Ising model on the centred rectangular lattice: how to share the energy among clusters

The infinite centred rectangular lattice consists of the integer points (x, y) with x + y even, with metric R² = x² + 2y². Each site has a spin σ = ±1, and H = Σ J σᵢσⱼ, counting each pair once, with couplings labelled by symmetry class.

class | R² | example | pairs per site
1 | 3 | (0,0) to (1,1) | 2
2 | 4 | (0,0) to (2,0) | 1
3 | 8 | (0,0) to (0,2) | 1
5 | 12 | (0,0) to (2,2) | 2

Bound the ground-state energy per site, E₀, for (J₁, J₂, J₃, J₅) = (8, 4, 3, 2), (6, 2, 6, 1) and (−6, 2, −1, 2).

With spatial averages C = ⟨σᵢσⱼ⟩, the energy per site is E = 2J₁C₁ + J₂C₂ + J₃C₃ + 2J₅C₅. If a cluster's energy ε averages to E over its symmetry images, then E₀ ≥ min ε. Equal shares divide each coefficient by the number of such terms in the cluster. Optimized shares, from a linear program, move weight between terms that are congruent under the lattice's symmetries. Consistent marginals also allow differences of congruent products that are not in H, which average to zero too. Every bound is checked exactly on all states. The clusters need not be nested, and a site's letter also stands for its value.

sites | cluster | terms in C₁, C₂, C₃, C₅ | states up to symmetry
5 | a (0,0), b (2,0), c (1,1), d (0,2), e (2,2) | 4, 2, 2, 2 | 14
6 | a (0,0), b (2,0), c (−1,1), d (3,1), e (0,2), f (2,2) | 4, 2, 2, 2 | 24
8 | a (−2,0), b (0,0), c (2,0), d (−1,1), e (1,1), f (−2,2), g (0,2), k (2,2) | 8, 5, 3, 4 | 84
9 | a (1,−1), b (0,0), c (2,0), d (−1,1), e (1,1), f (3,1), g (0,2), k (2,2), l (1,3) | 12, 4, 4, 6 | 168
12 | a (0,−2), b (2,−2), c (−1,−1), d (1,−1), e (3,−1), f (0,0), g (2,0), k (−1,1), l (1,1), m (3,1), o (0,2), p (2,2) | 16, 7, 7, 8 | 1104

The 5-site cluster can be checked by hand. The table below lists its states up to symmetry and a flip of all spins, with their sums of the terms in C₁, C₂, C₃, C₅, and their energies.
For (8, 4, 3, 2), equal shares for (C₁, C₂, C₃, C₅) are (4, 2, 3/2, 2), which gives ε₁ ≥ −8.
For (6, 2, 6, 1), equal shares are (3, 1, 3, 1), which gives ε₂ ≥ −6.
For (−6, 2, −1, 2), equal shares are (−3, 1, −1/2, 2), which gives ε₃ ≥ −7.

abcde | sums of its terms | 2ε₁ | ε₂ | 2ε₃
+++++ | 4, 2, 2, 2 | 54 | 22 | −14
++++− | 2, 0, 0, 0 | 16 | 6 | −12
+++−− | 0, 2, −2, −2 | −6 | −6 | −2
++−++ | −4, 2, 2, 2 | −10 | −2 | 34
++−+− | −2, 0, 0, 0 | −16 | −6 | 12
+−++− | 0, −2, 2, −2 | −10 | 2 | −14
+−+−+ | 0, −2, −2, 2 | −6 | −6 | 6

For (8, 4, 3, 2), take σ = −1 only where 3x − y ≡ 0, 2 mod 8 (4-site cell). Its moments (C₁, C₂, C₃, C₅) are (−1/2, 0, 0, 0), so E₀ ≤ −8. The table gives a lowest state of each cluster under equal shares, and its lower bounds. Gaps, in brackets, are relative to the ordering energy (a uniformly random configuration’s energy minus this one’s), 8. Consistent marginals gain nothing over optimized shares on these clusters. An entry “same” repeats the bound to its left.

sites | lowest state | equal | optimized
5 | ++−+− | −8 | same
6 | +−−++− | −21 (163%) | same
8 | +++−−−+− | −41/5 (2.5%) | −8
9 | ++−−−++−+ | −26/3 (8.3%) | −8
12 | +−−+++−−−++− | −67/7 (20%) | −8

So E₀ = −8. On 8 sites equal shares pick +++−−−+−, which, averaged over the cluster's symmetries, gives ⟨bg⟩ = 1 but ⟨af⟩ = −1, although these are congruent.

For (6, 2, 6, 1), take σ = −1 only where x − y ≡ 0 mod 4 (2-site cell). Its moments are (0, −1, −1, 1), so E₀ ≤ −6. Gaps, in brackets, are relative to the ordering energy, 6. Consistent marginals gain nothing over optimized shares on these clusters.

sites | lowest state | equal | optimized
5 | +++−− | −6 | same
6 | +−−++− | −10 (67%) | same
8 | +++−−−+− | −38/5 (27%) | −6
9 | +−−+−+++− | −23/3 (28%) | −6
12 | ++−−−+−+++−− | −57/7 (36%) | −6

So E₀ = −6.

For (−6, 2, −1, 2), take σ = +1 everywhere. Its moments are (1, 1, 1, 1), so E₀ ≤ −7. Gaps, in brackets, are relative to the ordering energy, 7. Consistent marginals gain nothing over optimized shares on these clusters.

sites | lowest state | equal | optimized
5 | +++++ | −7 | same
6 | +−+−+− | −19 (171%) | same
8 | ++−+−++− | −37/5 (5.7%) | −7
9 | ++−++−+−+ | −22/3 (4.8%) | −7
12 | +−++−+−++−+− | −69/7 (41%) | −7

So E₀ = −7. On 8 sites equal shares pick ++−+−++−, which gives ⟨bd⟩ = 0 but ⟨ad⟩ = 1.

The linear programs for the two largest clusters took 0.07 s on 9 sites and 0.5 s on 12 sites.